Two unequal rooms joined by three doors

The hard box 0 < x < 8, 0 < y < 11 has a thin hard wall at x = 5, open for 0 < y < 1, 3 < y < 5 and 9 < y < 11. Bound the lowest levels of the continuum −∇².

Bounds, including those on the lowest level's shift, are rounded outwards (lower ones down, upper ones up). Gaps, percentages and the shift come from the printed numbers.

Without the wall, the first levels are 185π²/7744 = 0.2358 and 377π²/7744 = 0.4805. With the doors shut, the first is 146π²/3025 = 0.47635. At energy E, the mode sin qy with q = mπ/11 has κ = √(q² − E), and with unit value at the wall and zero at both ends, its slope drops there by D = κ(coth 5κ + coth 3κ).

Weinstein's method lowers the levels by relaxing ψ = 0 on the wall to the single condition ∫gψ dy = 0. Take g = 1 on (1, 1.25), 2 on (1.25, 2.75), 10 on (2.75, 3), 12 on (5, 5.25), 3 on (5.25, 8.75) and 2 on (8.75, 9), so that G = ∫g sin qy dy = [cos(q) + cos(5q/4) + 8 cos(11q/4) − 10 cos(3q) + 12 cos(5q) − 9 cos(21q/4) − cos(35q/4) − 2 cos(9q)]/q. At E = 0.445:

m | κ | D | G | G²/D ≤
1 | 0.60285i | −4.855 | 15.9435 | −52.35
2 | 0.34458i | 0.1524 | −1.222 | 9.80
3 | 0.5377 | 1.125 | 0.215 | 0.05
4 | 0.9274 | 1.862 | 5.045 | 13.67
5 | 1.263 | 2.527 | 0.157 | 0.01
6 | 1.5784 | 3.157 | −1.070 | 0.37
7 | 1.8846 | 3.769 | −6.232 | 10.31
8 | 2.185 | 4.370 | −2.076 | 0.99
9 | 2.4823 | 4.965 | 3.978 | 3.19
10 | 2.777 | 5.554 | 2.486 | 1.12

The later terms add at most 12.48, for a total of at most −0.36. A negative total means that the constraint removes the one level below E, so λ₁ ≥ 0.445. From above, let ψ solve −∇²ψ = Eψ in each room. Across the doors it is piecewise linear, with 0 at the ends and 0 at 0.5, 5 at 3.5, 6 at 4, 6 at 4.5, 2 at 9.5 and 1 at 10. Its transform is F = [−10 sin(3q) + 8 sin(7q/2) + 2 sin(4q) + 12 sin(9q/2) − 12 sin(5q) − 4 sin(9q) + 6 sin(19q/2) − sin(10q)]/q². At E = 0.456:

m | κ | D | F | F²D ≤
1 | 0.611909i | −7.607 | 8.288 | −522.5
2 | 0.36018i | 0.1079 | 5.032 | 2.8
3 | 0.5274 | 1.107 | −0.997 | 1.2
4 | 0.92145 | 1.850 | −8.921 | 147.3
5 | 1.2582 | 2.518 | −2.006 | 10.2
6 | 1.575 | 3.150 | 2.504 | 19.8
7 | 1.8817 | 3.763 | 6.124 | 141.2
8 | 2.1827 | 4.365 | 0.653 | 1.9
9 | 2.480 | 4.960 | −3.389 | 57.0
10 | 2.775 | 5.550 | −2.283 | 29.0

The later terms add at most 103.5, for a total of at most −8.6. This has the sign of ∫|∇ψ|² − Eψ², so λ₁ ≤ 0.456. With several functions of each kind the sums become matrices, whose negative eigenvalues count the levels. The first row below starts afresh, with a constant g on each piece of wall and a single hat function in each door, and later rows subdivide these, most finely near the wall's tips.

functions g, ψ | λ₁ | λ₂ | λ₃ | λ₄ | λ₁'s gap/shift | time
2, 3 | 0.427 to 0.460 | 0.623 to 0.705 | 0.88 to 1.08 | 1.01 to 1.12 | 135% | 0.2 s
12, 10 | 0.4502 to 0.4536 | 0.6938 to 0.6979 | 1.029 to 1.048 | 1.102 to 1.108 | 14% | 0.2 s
22, 20 | 0.45144 to 0.45230 | 0.6955 to 0.6966 | 1.036 to 1.041 | 1.104 to 1.106 | 3.5% | 0.3 s
42, 44 | 0.451818 to 0.451900 | 0.6959 to 0.6961 | 1.038 to 1.039 | 1.105 to 1.106 | 0.34% | 0.5 s

The shift of λ₁ from the shut room is 0.02445 to 0.02454, and the table divides by the first. That is 10% of what removing the wall would give, with 45% of it open.